A two-dimensional donor in a lens-shaped cavity

Hard parabolas keep an electron to r + z < 1 and r − z < 6, with H = −½∇² − 1/r, in effective atomic units. Enclose E, the lowest level that is odd in y, in the continuum (y, z) plane.

Bounds are rounded outwards (lower ones down, upper ones up), as are the least and greatest ratios before they are added. Gaps come from the printed numbers.

The cavity runs from z = −3 to 0.5, so the free atom gives E ≥ −2/9. The disc of radius 0.5 about the nucleus fits inside, so a local-energy bound in it gives E ≤ 25.22. The disc of radius 3.5 contains the cavity, so a local-energy bound in it gives E ≥ −0.0409.

With ξ = r + z, η = r − z and ψ = y f(ξ)g(η), r(H − ε)ψ/ψ = α(ξ) + β(η) − 1, where
  αf = −ξf″ − 1.5f′ − ½εξf,
  βg = −ηg″ − 1.5g′ − ½εηg.
For positive f and g that vanish at the wall, min α + min β ≥ 1 proves E ≥ ε, and max α + max β ≤ 1 proves E ≤ ε, since (H − ε)ψ/ψ then has one sign (Barta). Put ξ = t in f and η = 6t in g, with derivatives in t from now on. When a quotient's numerator and denominator are expanded in t^j(1 − t)^(n − j), it is a weighted mean of the ratios of their coefficients.

At ε = 1.2:
  αf = −t f″ − 1.5f′ − 0.6t f, and a finite α needs f″(1) = −(3/2)f′(1),
  f = (1 − t)(7 − 3t) = 7 − 10t + 3t²,
  α = (15 − 4.2t + 1.8t²)/(7 − 3t),
  with ratios 15/7 ≈ 2.143, 25.8/11 ≈ 2.345, 12.6/4 ≈ 3.150.
  12βg = −2t g″ − 3g′ − 43.2t g, and a finite β needs g″(1) = −(3/2)g′(1),
  g = (1 − t)(1 + 4t + 3t² + t³ − 9t⁴ + 4t⁵) = 1 + 3t − t² − 2t³ − 10t⁴ + 13t⁵ − 4t⁶,
  β = (−9 − 42.2t − 129.8t² + 273.4t³ − 355.2t⁴ + 388.8t⁵ − 172.8t⁶)/[12(1 + 4t + 3t² + t³ − 9t⁴ + 4t⁵)],
  with ratios −9/12 ≈ −0.750, −96.2/120 ≈ −0.802, −475.8/456 ≈ −1.043, −847.8/876 ≈ −0.968, −870.8/804 ≈ −1.083, −285.6/324 ≈ −0.881, −46.8/48 ≈ −0.975.
Since 2.14 − 1.09 > 1, E ≥ 1.2.

At ε = 1.6:
  αf = −t f″ − 1.5f′ − 0.8t f,
  f = (1 − t)(15 − 8t + t²) = 15 − 23t + 9t² − t³,
  α = (34.5 − 22.5t + 6.4t² − 0.8t³)/(15 − 8t + t²),
  with ratios 34.5/15 ≈ 2.300, 81/37 ≈ 2.189, 64.9/30 ≈ 2.163, 17.6/8 ≈ 2.200.
  βg = −(1/6)t g″ − 0.25g′ − 4.8t g,
  g = (1 − t)(1 + 7t + 10t² + t³ − 19t⁴ + 8t⁵) = 1 + 6t + 3t² − 9t³ − 20t⁴ + 27t⁵ − 8t⁶,
  β = (−1.5 − 8.8t − 21.85t² + 23.75t³ − 56.8t⁴ + 91.2t⁵ − 38.4t⁶)/(1 + 7t + 10t² + t³ − 19t⁴ + 8t⁵),
  with ratios −1.5/1 ≈ −1.500, −17.8/13 ≈ −1.369, −88.35/60 ≈ −1.473, −181.65/131 ≈ −1.387, −227.15/129 ≈ −1.761, −91.55/54 ≈ −1.695, −12.4/8 ≈ −1.550.
Since 2.30 − 1.36 < 1, E ≤ 1.6.

Polynomials fitted to flatten α and β do better, and are checked exactly. Numerical solutions guide the fits and each ε. The ranges are taken at ε ≈ E, and gaps are relative to the rise 1.63 above the free level. Degree 2 gave no enclosure.
degree | range of α | range of β | lower | upper | relative gap | seconds
3 | 0.056 | 1.4 | 0.8 | 2.3 | 0.92 | 0.2
4 | 0.0069 | 0.52 | 1.28 | 1.74 | 0.28 | 0.1
6 | 1.0e-5 | 0.016 | 1.3992 | 1.4091 | 0.0061 | 0.09
8 | 8.2e-9 | 2.9e-4 | 1.40406 | 1.40425 | 1.2e-4 | 0.1
11 | 5.6e-14 | 3.0e-6 | 1.4041570 | 1.4041590 | 1.2e-6 | 0.2
15 | 4.0e-16 | 2.2e-10 | 1.40415798578 | 1.40415798593 | 9.2e-11 | 0.2
α and β approach the separation constants 2.267 and −1.267 (uncertified).

Varying the limit on r + z:
limit on r + z | lower | upper
0.7 | 2.06828 | 2.06829
0.9 | 1.58273 | 1.58274
1 | 1.40415 | 1.40416
1.4 | 0.91485 | 0.91486